Weighted Anderson clusters for the spin-1 Heisenberg dimer–plaquette chain

Each cell n ∈ ℤ has spins aₙ, bₙ, cₙ and dₙ of length 1 (ħ = 1), and

H = Σₙ [aₙ·bₙ + aₙ·cₙ + bₙ·dₙ + cₙ·dₙ + 0.5 bₙ·cₙ + 2 dₙ·aₙ₊₁].

Bound the ground-state energy per cell, e, by sharing each coupling among its copies in a finite cluster, equally and then optimally.

Gaps come from the printed, rounded bounds.

If the translates of K add up to H, then e is at least K's lowest level. All bounds are verified and rounded outwards. On the consecutive sites a₁, b₁, c₁, d₁, a₂ (written a₁…a₂), equal shares give

K = a₁·b₁ + a₁·c₁ + b₁·d₁ + c₁·d₁ + (1/2) b₁·c₁ + 2 d₁·a₂.

The lowest sectors of K begin at −6.959 for total spin 0 (6 multiplets), −7.8833 for 1 (15), −6.150 for 2 (15) and −3.400 for 3 (10). So e ≥ −7.884.

On a₁…b₂, equal shares give

K = (1/2) (a₁·b₁ + a₂·b₂ + b₁·c₁) + a₁·c₁ + b₁·d₁ + c₁·d₁ + 2 d₁·a₂.

The lowest sectors of K begin at −7.8961 for total spin 0 (15 multiplets), −7.655 for 1 (36), −7.023 for 2 (40) and −5.654 for 3 (29). So e ≥ −7.897.

The lowest multiplet has ⟨a₁·b₁⟩ = −1.18 and ⟨a₂·b₂⟩ = −1.43. To first order, moving part of a positive coupling to a copy with a higher mean raises the level. Optimizing and rounding gives

K = 0.75 a₁·b₁ + 0.25 a₂·b₂ + a₁·c₁ + b₁·d₁ + c₁·d₁ + 0.5 b₁·c₁ + 2 d₁·a₂.

The lowest sectors of K begin at −7.863 for total spin 0, −7.721 for 1, −7.389 for 2 and −5.844 for 3. So e ≥ −7.863.

Matrix-product states of bond dimension χ give e ≤ −6.780 (χ = 2), −7.106 (χ = 4), −7.185 (χ = 8), −7.202 (χ = 16) and −7.207 (χ = 32 to 48). For 9 of the 14 clusters tried, picked by their results, the table has the lower bound with equal shares, that level's total spin, and the bound with optimized shares. A gap is the distance to −7.207 as a fraction of |e| ≈ 7.207.

cluster | spins | states | equal shares | total spin | gap | optimized | gap | time
a₁…a₂ | 5 | 243 | −7.884 | 1 | 9.4% | −7.884 | 9.4% | 0.01 s
a₁…b₂ | 6 | 729 | −7.897 | 0 | 9.6% | −7.863 | 9.1% | 0.03 s
b₁…c₂ | 6 | 729 | −7.5 | 0 | 4.1% | −7.5 | 4.1% | 0.01 s
c₁…d₂ | 6 | 729 | −7.897 | 0 | 9.6% | −7.863 | 9.1% | 0.03 s
d₁…a₃ | 6 | 729 | −7.384 | 2 | 2.5% | −7.384 | 2.5% | 0.02 s
a₁…c₂ | 7 | 2187 | −7.594 | 0 | 5.4% | −7.384 | 2.5% | 0.04 s
b₁…a₃ | 8 | 6561 | −7.536 | 0 | 4.6% | −7.384 | 2.5% | 0.3 s
a₁…a₃ | 9 | 19683 | −7.557 | 1 | 4.9% | −7.328 | 1.7% | 0.9 s
d₁…d₃ | 9 | 19683 | −7.557 | 1 | 4.9% | −7.328 | 1.7% | 0.9 s

So −7.328 ≤ e ≤ −7.207. The lower bound comes from the row d₁…d₃, whose shares are listed below. The cluster a₁…b₂, which cuts d₀·a₁ on the left and a₂·c₂, b₂·d₂, b₂·c₂ on the right, leaves an optimized gap of 0.656, which is 3.7 times the 0.177 of d₁…a₃, which cuts b₁·d₁, c₁·d₁ on the left and a₃·b₃, a₃·c₃ on the right. On a₁…c₂ optimizing gains 0.210. With the rest kept equal, reweighting aₙ·bₙ and aₙ·cₙ alone recovers over 99.9% of the unrounded gain; bₙ·cₙ alone, 44% (separate gains need not add up).

On d₁…d₃, the rounded shares below, listed from left to right, prove e ≥ −7.328. At the optimum, some state of the lowest level gives all copies of a term one mean. The means are uncertified.

term | copies' means at equal shares | new shares | common mean at the optimum | trial state
aₙ·bₙ | −1.10, −1.25 | 0.38, 0.62 | −1.265 | −1.253
aₙ·cₙ | −1.10, −1.25 | 0.38, 0.62 | −1.265 | −1.253
bₙ·dₙ | −1.26, −1.48 | 0.91, 0.09 | −1.274 | −1.253
cₙ·dₙ | −1.26, −1.48 | 0.91, 0.09 | −1.274 | −1.253
bₙ·cₙ | 1.00, 1.00 | 0.25, 0.25 | 1.000 | 1.000
dₙ·aₙ₊₁ | −1.62, −1.34 | 0.34, 1.66 | −1.374 | −1.348

With coupling J on dₙ·aₙ₊₁, the cluster a₁…b₂ has these rounded best shares. The upper bounds use χ ≤ 16.

J | equal-share bound | shares of aₙ·bₙ | e ≥ | e ≤
0.5 | −5.997 | 1, 0 | −5.771 | −5.634
1 | −6.508 | 1, 0 | −6.371 | −6.016
3 | −9.497 | 0.6, 0.4 | −9.493 | −8.641
4 | −11.215 | 0.5, 0.5 | −11.215 | −10.212